The transverse-field Ising model on an 8-site fragment of the face-centred cubic lattice, at Γ = 2

With Pauli matrices on 8 sites, H = C − Γ Σ Xᵢ and C = Σ J ZᵢZⱼ over 12 bonds:
J = −1 on 1–2, 1–3, 2–3, 2–4, 2–5, 3–5, 4–5, 4–6, 4–7, 5–7, 5–8, 6–7
Bound the lowest energy E₀.

Bounds are rounded outwards (lower ones down, upper ones up), and the values g(b) are rounded down before they are summed. Errors come from the printed bounds.

C is least, −12, in 2 configurations, such as all up. So −12 − 8×2 = −28 ≤ E₀ ≤ −16, the energy with every X = 1. Give each site half of its bonds' energy, of size at most ½Σ|J|. Xᵢ anticommutes with that, so E₀ ≥ −√(2² + 0.5²) − 2×√(2² + 1²) − 2×√(2² + 1.5²) − 2×√(2² + 2²) − √(2² + 2.5²) ≥ −20.393.

No off-diagonal element is positive, so E₀ ≥ min Hψ/ψ over configurations, for any ψ > 0 (Barta). Take ψ = r^(C/2) with r = 0.773. If flipping site i raises C by 2bᵢ, then Hψ/ψ = Σ g(bᵢ) with g(b) = −b/2 − 2×0.773ᵇ, which is at least −3.052 at b = 5, −2.715 at 4, −2.424 at 3, −2.196 at 2, −2.046 at 1, −2 at 0, −2.088 at −1, −2.348 at −2, −2.831 at −3, −3.602 at −4, −4.747 at −5. The worst configuration at each value of C:
C | configurations | down spins of the worst | Hψ/ψ
−12 | 2 | {} | g(5) + 2g(4) + 2g(3) + 2g(2) + g(1) ≥ −19.768
−10 | 2 | {1…7} | 2g(4) + 3g(3) + 2g(2) + g(−1) ≥ −19.182
−8 | 4 | {1} | g(5) + g(4) + g(3) + 2g(2) + 2g(1) + g(−2) ≥ −19.023
−6 | 16 | {3} | g(4) + 2g(3) + 2g(2) + g(1) + g(0) + g(−3) ≥ −18.832
−4 | 24 | {2} | 2g(3) + 2g(2) + 2g(1) + g(0) + g(−4) ≥ −18.934
−2 | 36 | {5} | 4g(2) + 2g(1) + g(−1) + g(−5) ≥ −19.711
0 | 60 | {1,4} | g(3) + 3g(1) + 2g(0) + g(−2) + g(−4) ≥ −18.512
2 | 64 | {1,5} | 2g(2) + g(1) + g(0) + 2g(−1) + g(−2) + g(−5) ≥ −19.709
4 | 38 | {1,3,4,5,6} | g(1) + 3g(0) + 2g(−1) + g(−3) + g(−4) ≥ −18.655
6 | 10 | {1,5,6} | 2g(0) + 3g(−1) + 2g(−2) + g(−5) ≥ −19.707
So Barta's bound is E₀ ≥ −19.768.

The eigenvector certifies −18.35824 ≤ E₀ ≤ −18.35823. It has mean X ≈ 0.78, and weight ≈ 0.22 on the 2 minima of C. Optimized Barta and Rayleigh bounds, with sizes counted after symmetry, and errors from that upper end relative to the 2.35823 that it gains below −16:
  log ψ ∝ C (1 parameter): −19.748 (59%) and −18.225 (5.6%)
  a weight per bond (7 parameters): −19.360 (42%) and −18.234 (5.3%)
  + ZᵢZⱼ at distance 2 (13 parameters): −18.871 (22%) and −18.337 (0.90%)
  + all ZᵢZⱼ (16 parameters): −18.771 (18%) and −18.343 (0.65%)
  + any function of each bᵢ (22 parameters): −18.477 (5.0%) and −18.3560 (0.095%)
Minimizing ⟨H⟩ subject only to ⟨O†O⟩ ≥ 0 needs no enumeration. It gives −18.655 (13%; 53 moments) with O spanned by 1 and single Paulis, −18.655 (13%; 108 moments) with bond ZZ too and −18.370 (0.50%; 576 moments, 0.2 s) with all bond strings.

The two simple lower bounds at other fields, each retuned:
Γ | anticommutation ≥ | r | Barta ≥ | E₀ ≤
0.25 | −12.21 | 0.49 | −12.34 | −12.10
1 | −14.72 | 0.66 | −14.62 | −13.61
3 | −27.20 | 0.8387 | −26.50 | −25.31
10 | −81.04 | 0.9498 | −80.70 | −80.32